A four-state model of the π population of S1 in 1,2,5-thiadiazole, bounded by hand

1,2,5-Thiadiazole, C₂H₂N₂S, is the planar ring S–N–CH–CH–N, numbered 1 to 5 in that order. The ring atoms lie on a circle in the yz plane, with z pointing from its centre to S1 and numbers increasing from +z towards +y, and outside bonds are radial. Its bonds, and their symmetric copies, are S1–N2 = 1.66, N2–C3 = 1.31, C3–C4 = 1.44 and C–H = 1.09 Å. Take the Coulomb Hamiltonian Ĥ of 6 π electrons (38 more are frozen) in 5 orbitals: π₁² π₂² π₃² of Hartree–Fock (RHF) in cc-pVDZ, and the 2 virtual π combinations closest to the STO-3G space. A is the π population of S1, the number of electrons in its atomic orbital. Atomic orbitals are the valence STO-3G functions, projected on the active orbitals and Löwdin-orthogonalized.

Keep only the RHF determinant Φ and the normalized parts π₂² → π₄² of ĤΦ, π₃ → π₄ of AΦ and π₂ π₃ → π₄ π₅ of ĤΦ. In that order, rounding defines a finite model. With rows separated by semicolons, the energy above Φ's, in 0.01 Eh, is
H = [0, 10, 0, 8; 10, 65, −1, −4; 0, −1, 34, 1; 8, −4, 1, 84],
and A = 1.7075 + 0.01B, with
B = [0, 0, 42, 0; 0, 29, 0, 0; 42, 0, −44, 0; 0, 0, 0, −44].
Enclose ⟨B⟩ in the lowest eigenvector ψ of H, whose eigenvalue is E₀. Bounds are rounded outwards.

The bounds on s² and 2sΔ, and the second proof's energy U, are rounded up before they are used. Widths and the percentage come from the printed numbers.

Without its first row and column, H has Gershgorin discs that start at 65 − 1 − 4 = 60, 34 − 1 − 1 = 32 and 84 − 4 − 1 = 79. By interlacing, its second eigenvalue is at least β = 32. The discs of B give −86 ≤ B ≤ 42. A trial vector with mean energy U and variance σ² is within an angle of ψ whose sine s obeys s² ≤ σ²/(σ² + (β − U)²). If B has mean b and variance Δ² in it, splitting ψ along and across it gives b − 2sΔ − s²(b + 86) ≤ ⟨B⟩ ≤ b + 2sΔ + s²(42 − b).

Φ itself has U = b = 0, σ² = 10² + 8² = 164 and Δ² = 42² = 1764. So s² ≤ 164/(164 + 32²) ≈ 0.139, 2sΔ ≤ 31.4, and ⟨B⟩ lies in [−44, 38].

First-order perturbation theory gives (1, −10/65, 0/34, −8/84), and 20 times that rounds to v = (20, −3, 0, −2). Then v·v = 413, Hv = (−46, 13, 1, 4) and Bv = (0, −87, 840, 88), so U = −967/413 ≈ −2.3414044, σ² = 2302/413 − U² ≈ 0.091676, b = 85/413 ≈ 0.206 and Δ² = 720913/413 − b² ≈ 1746. So s² ≤ 0.091676/(0.091676 + 34.341²) ≈ 7.78×10⁻⁵, 2sΔ ≤ 0.738, and ⟨B⟩ lies in [−0.6, 1.0].

Correcting each entry but the first by its residual over H_ii − U gives (20, −3 − 6/67.3, −1/36.3, −2 + 0.7/86.3), and 25 times that rounds to v = (500, −77, −1, −50). Then v·v = 258430, Hv = (−1170, 196, −7, 107) and Bv = (−42, −2233, 21044, 2200), so U = −605435/258430 ≈ −2.34274272, σ² = 1418814/258430 − U² ≈ 0.0016854, b = 19897/258430 ≈ 0.077 and Δ² = 452677989/258430 − b² ≈ 1752. So s² ≤ 0.0016854/(0.0016854 + 34.343²) ≈ 1.43×10⁻⁶, 2sΔ ≤ 0.101, and ⟨B⟩ lies in [−0.03, 0.18].

A second proof needs no gap. If H + λB − L is positive, its mean in ψ gives λ⟨B⟩ ≥ L − E₀ ≥ L − U, with U = −2.34274 from the last v. Each L is just under the lowest eigenvalue of H + λB, found numerically, at the best of 12 round λ of each sign. For λ = 0.001 and L = −2.3427 that matrix is [2.3427, 10, 0.042, 8; 10, 67.3717, −1, −4; 0.042, −1, 36.2987, 1; 8, −4, 1, 86.2987]. Eliminating from the last row up, exactly but shown rounded, leaves [1.60109, 10.370805, −0.050701; 10.370805, 67.186297, −0.953649; −0.050701, −0.953649, 36.287112], then [1.601019, 10.369473; 10.369473, 67.161235], and finally 1.601019 − 10.369473²/67.161235 ≈ 7×10⁻⁶. All pivots are positive, so ⟨B⟩ ≥ (−2.3427 + 2.34274)/0.001 = 0.04.

For λ = −0.001 and L = −2.34295 that matrix is [2.34295, 10, −0.042, 8; 10, 67.31395, −1, −4; −0.042, −1, 36.38695, 1; 8, −4, 1, 86.38695]. Eliminating from the last row up, exactly but shown rounded, leaves [1.602097, 10.370426, −0.134607; 10.370426, 67.128737, −0.953697; −0.134607, −0.953697, 36.375374], then [1.601599, 10.366897; 10.366897, 67.103733], and finally 1.601599 − 10.366897²/67.103733 ≈ 1×10⁻⁵. All pivots are positive, so ⟨B⟩ ≤ (−2.34295 + 2.34274)/(−0.001) = 0.21.

The second proof's interval is 1.2 times narrower than the first proof's best. Together they put ⟨B⟩ in [0.04, 0.18], and this model's ⟨A⟩ in [1.7079, 1.7093]. Diagonalization (uncertified) gives E₀ = −2.34277, a second eigenvalue of 34.0 against β = 32, and ⟨B⟩ = 0.123, of whose size the width is 114%. With all ¹A₁ states of these orbitals, ⟨A⟩ would be 1.734; the bounds cover neither the truncation nor the rounding.